7 repelling beads joined by 8 springs

Classical beads a to g move in three dimensions. Each of the springs ab, bc, cd, ce, cf, de, df, fg has the energy r²/2, and each of the 21 pairs of beads adds 1/r, r being their distance. Springs can cross. Enclose the lowest energy E₀.

Bounds are rounded outwards (lower ones down, upper ones up), the best c down, and energies in other dimensions up. Gaps come from the printed bounds.

For any w > 0, 1/r ≥ m(w) − wr²/2 with m = (3/2)w^(1/3), and equality at w = 1/r³. Giving each pair a weight w leaves Σ m(w) plus a quadratic form in the positions, with the matrix Ω = L − L(w), where L is the springs' graph Laplacian and L(w) that of the weights. So Ω ⪰ 0 proves E₀ ≥ Σ m(w).

Equal weights. The degrees are 1, 2, 4, 3, 2, 3, 1, and det(λ − L) = λ(λ⁶ − 16λ⁵ + 98λ⁴ − 288λ³ + 415λ² − 264λ + 56). Its lowest nonzero root, 0.41604, must cover the eigenvalue 7w of L(w), so w = 0.05943 (rounded down) and E₀ ≥ 12.29.

Paths. There are 8, 7, 5, 1 pairs at graph distances D = 1, 2, 3, 4. Try w = c/D³. By Cauchy–Schwarz a pair's r² is at most D times the sum of r² along a shortest path, so it loads each spring there by c/D², shared equally among such paths. The loads, divided by c, are
bc: 1 + 4/4 + 4/9 + 1/16 = 2.5069
cf: 1 + (5/2)/4 + (5/2)/9 + 1/16 = 1.9653
fg: 1 + 2/4 + 2/9 + 1/16 = 1.7847
ab: 1 + 1/4 + 3/9 + 1/16 = 1.6458
ce: 1 + (3/2)/4 + (3/2)/9 = 1.5417
df: 1 + (3/2)/4 + (1/2)/9 = 1.4306
cd: 1 + 1/4 + 1/9 = 1.3611
de: 1 + (1/2)/4 + (1/2)/9 = 1.1806
Loads up to 1 keep Ω ⪰ 0, so c ≈ 0.3989. The unrounded c gives m ≈ 1.1042, 0.5521, 0.3681, 0.2760 and E₀ ≥ 14.81. Testing Ω directly allows c = 0.5128, for 16.10.

Free weights. E is convex in the Gram matrix of the beads, so its minimum in 6 dimensions is easy to find, and its unrounded distances give the best w, here rounded down.
pairs | D | r | w | m
ab | 1 | 1.162 | 0.636 | 1.28996
bc | 1 | 1.443 | 0.332 | 1.03865
cd | 1 | 1.049 | 0.865 | 1.42921
ce | 1 | 1.176 | 0.615 | 1.27561
cf | 1 | 1.341 | 0.414 | 1.11796
de | 1 | 1.020 | 0.943 | 1.47094
df | 1 | 1.087 | 0.777 | 1.37900
fg | 1 | 1.222 | 0.547 | 1.22674
ac | 2 | 2.605 | 0.0565 | 0.57558
bd | 2 | 2.486 | 0.0651 | 0.60342
be | 2 | 2.239 | 0.089 | 0.66971
bf | 2 | 2.584 | 0.0579 | 0.58030
cg | 2 | 2.542 | 0.0608 | 0.58983
dg | 2 | 2.203 | 0.0935 | 0.68081
ef | 2 | 2.020 | 0.121 | 0.74191
ad | 3 | 3.645 | 0.0206 | 0.41119
ae | 3 | 3.304 | 0.0277 | 0.45386
af | 3 | 3.699 | 0.0197 | 0.40512
bg | 3 | 3.632 | 0.0208 | 0.41252
eg | 3 | 3.200 | 0.0305 | 0.46866
ag | 4 | 4.661 | 0.00987 | 0.32176
Ω has the diagonal 0.23, 0.799, 1.657, 0.236, 0.174, 1.063, 0.238, and exact elimination finds only the positive pivots 0.230, 0.222, 0.137, 0.1, 0.009, 0.004. So E₀ ≥ 17.1427. Weights of 14 digits (<0.01 s) give 17.148797, and with the best of 150 descents in 3D,
17.148797 ≤ E₀ ≤ 17.148798.

Relative to the upper bound, the gap is 28% with equal weights, 14% with paths, 6.1% with the best c and under 0.0001% with free weights. The relaxed optimum spans 2 dimensions (numerically), with Σx² = 15.0, 4.26 along its principal axes. In a ground state the form ½ Σ Ω_ij x_i·x_j of the 14-digit weights can't exceed their gap, 1×10⁻⁶. Past its lowest 3, the eigenvalues of that Ω exceed 0.21, so the squared distances from a plane sum to at most 1×10⁻⁵. In 1D the best found is 18.542.